Two electrons in LiH₃⁴⁺, with neighbouring nuclei 0.4 bohr apart

Nuclei of charges 3, 1, 1 and 1 are fixed with the last three 0.4 bohr from the first, along x, −x and y. In atomic units and in the continuum, an electron has h = −∇²/2 − Σ Zₖ/rₖ. Bound the lowest level E of H = h₁ + h₂ + 1/r₁₂.

Final and intermediate bounds are rounded outwards (lower ones down, upper ones up). Gaps come from the printed bounds.

1. The united atom. Sharing the kinetic energy and the repulsion as 1/2, 1/6, 1/6, 1/6 makes H an average of ions of charge 6. Their bare ground state has ⟨r₁₂⟩ = 35/96, so Bazley's projection gives E ≥ −36 + min(96/35, 27/2) = −1164/35 ≥ −33.26.

2. The two lowest levels e₁ and e₂ of h. With K = (κ² − ∇²)/2, each 1/rₖ is K/κ on e^(−κrₖ) and at most K/(2κ) on its K-orthogonal complement (Coulomb Sturmians). In K's inner product their normalized overlap is S = (1 + κd)e^(−κd) at distance d. So h's nth level is at least −κ²/2 if Σ Zₖ + λₙ ≤ 2κ, where λₙ is the nth largest eigenvalue of SₖₗZₗ.
At κ = 4.86, S is at most 0.4214 (d = 0.4), 0.2399 (d = 0.4√2) and 0.1002 (d = 0.8), and λ₁ is at most the largest row sum with the weights 1, 0.54, 0.54, 0.57:
nucleus 1: 3 + 1.65·0.4214 ≤ 3.696
nuclei 2 and 3: 1 + (3·0.4214 + 0.57·0.2399 + 0.54·0.1002)/0.54 ≤ 3.695
nucleus 4: 1 + (3·0.4214 + 1.08·0.2399)/0.57 ≤ 3.673
As 6 + 3.696 ≤ 2·4.86, e₁ ≥ −4.86²/2 ≥ −11.81.
At κ = 3.65, S, rounded up by less than 0.001, is 0.572, 0.389 and 0.212, and by interlacing λ₂ is at most the largest absolute row sum after subtracting 0.571 from every S:
nucleus 1: 3·0.429 + 3·0.001 = 1.29
nuclei 2 and 3: 0.429 + 3·0.001 + 0.183 + 0.36 = 0.975
nucleus 4: 0.429 + 3·0.001 + 2·0.183 = 0.798
As 6 + 1.29 ≤ 2·3.65, e₂ ≥ −6.67. Without repulsion, E ≥ −2·11.81 = −23.62.

3. Projecting on the unknown orbital. With Δ = e₂ − e₁, the dipole sum rule limits each coordinate's variance in h's ground state to 1/(2Δ), so ⟨r₁₂⟩ ≤ √(3/Δ) for two electrons in it. Bazley's bound 2e₁ + min(√(Δ/3), Δ) rises with both levels, so their lower bounds may stand in.
E ≥ −2·11.81 + min(√(5.14/3), 5.14) ≥ −22.32.

4. A trial state. Put both electrons in (2 + s)e^(−s) at nucleus 1, with s = 4.6r. Its kinetic energy is (7/26)·4.6², its self-repulsion is (20405/43264)·4.6, and its potential is 4.6·v(s), with v = 1/s − (1/s + 33/26 + 7s/13 + s²/13)e^(−2s).
Charge 3 at the centre: v = 19/26.
Charge 3 at distance 0.4: s = 1.84 and v ≥ 0.46619.
So E ≤ (7/13)·4.6² − 9.2·(3·(19/26) + 3·0.46619) + (20405/43264)·4.6 ≤ −19.47.

Result: −22.32 ≤ E ≤ −19.47. Relative to the trial state's total binding, 19.47, the gaps are 70.8% (united atom), 21.3% (no repulsion) and 14.6% (sum rule). A Gaussian basis gives e₁ ≈ −11.01 and e₂ ≈ −4.67 (uncertified), with which step 3 would give −20.57. Every triplet lies above −11.81 − 6.67 = −18.48, so at least 0.99 above E.

Second case. Nuclei of charges 3, 1, 1 and 1 are fixed with the last three 0.6 bohr from the first, along x, −x and y.

1. The united atom. As in the last case.

2. The two lowest levels e₁ and e₂ of h.
At κ = 4.64, S is at most 0.2339 (d = 0.6), 0.0963 (d = 0.6√2) and 0.0251 (d = 1.2), and λ₁ is at most the largest row sum with the weights 1, 0.33, 0.33, 0.34:
nucleus 1: 3 + 0.2339 ≤ 3.234
nuclei 2 and 3: 1 + (3·0.2339 + 0.34·0.0963 + 0.33·0.0251)/0.33 ≤ 3.251
nucleus 4: 1 + (3·0.2339 + 0.66·0.0963)/0.34 ≤ 3.251
As 6 + 3.251 ≤ 2·4.64, e₁ ≥ −4.64²/2 ≥ −10.77.
At κ = 3.69, S, rounded up by less than 0.001, is 0.352, 0.181 and 0.065, and by interlacing λ₂ is at most the largest absolute row sum after removing nucleus 1:
nuclei 2 and 3: 1 + 0.181 + 0.065 = 1.246
nucleus 4: 1 + 2·0.181 = 1.362
As 6 + 1.362 ≤ 2·3.69, e₂ ≥ −6.81. Without repulsion, E ≥ −2·10.77 = −21.54.

3. Projecting on the unknown orbital.
E ≥ −2·10.77 + min(√(3.96/3), 3.96) ≥ −20.40.

4. A trial state. Put both electrons in e^(−s) at nucleus 1, with s = 3r. Its kinetic energy is (1/2)·3², its self-repulsion is (5/8)·3, and its potential is 3·v(s), with v = 1/s − (1/s + 1)e^(−2s).
Charge 3 at the centre: v = 1.
Charge 3 at distance 0.6: s = 1.8 and v ≥ 0.51305.
So E ≤ 3² − 6·(3 + 3·0.51305) + (5/8)·3 ≤ −16.35.

Result: −20.40 ≤ E ≤ −16.35. Relative to the trial state's total binding, 16.35, the gaps are 103% (united atom), 31.7% (no repulsion) and 24.8% (sum rule). A Gaussian basis gives e₁ ≈ −9.30 and e₂ ≈ −4.46 (uncertified), with which step 3 would give −17.33.

Third case. Nuclei of charges 3, 1, 1 and 1 are fixed with the last three 1.1 bohr from the first, along x, −x and y.

1. The united atom. As in the last case.

2. The two lowest levels e₁ and e₂ of h.
At κ = 4.51, S is at most 0.0418 (d = 1.1), 0.0072 (d = 1.1√2) and 0.0006 (d = 2.2), and λ₁ is at most the largest row sum with the weights 1, 0.063, 0.063, 0.063:
nucleus 1: 3 + 0.189·0.0418 ≤ 3.008
nuclei 2 and 3: 1 + (3·0.0418 + 0.063·0.0072 + 0.063·0.0006)/0.063 ≤ 2.999
nucleus 4: 1 + (3·0.0418 + 0.126·0.0072)/0.063 ≤ 3.005
As 6 + 3.008 ≤ 2·4.51, e₁ ≥ −4.51²/2 ≥ −10.18.
At κ = 3.53, S, rounded up by less than 0.001, is 0.101, 0.027 and 0.004, and by interlacing λ₂ is at most the largest absolute row sum after removing nucleus 1:
nuclei 2 and 3: 1 + 0.027 + 0.004 = 1.031
nucleus 4: 1 + 2·0.027 = 1.054
As 6 + 1.054 ≤ 2·3.53, e₂ ≥ −6.24. Without repulsion, E ≥ −2·10.18 = −20.36.

3. Projecting on the unknown orbital.
E ≥ −2·10.18 + min(√(3.94/3), 3.94) ≥ −19.22.

4. A trial state. Put both electrons in e^(−s) at nucleus 1, with s = 2.7r. Its kinetic energy is (1/2)·2.7², its self-repulsion is (5/8)·2.7, and its potential is 2.7·v(s), with v = 1/s − (1/s + 1)e^(−2s).
Charge 3 at the centre: v = 1.
Charge 3 at distance 1.1: s = 2.97 and v ≥ 0.33318.
So E ≤ 2.7² − 5.4·(3 + 3·0.33318) + (5/8)·2.7 ≤ −12.62.

Result: −19.22 ≤ E ≤ −12.62. Relative to the trial state's total binding, 12.62, the gaps are 164% (united atom), 61.3% (no repulsion) and 52.3% (sum rule). A Gaussian basis gives e₁ ≈ −7.24 and e₂ ≈ −3.74 (uncertified), with which step 3 would give −13.40.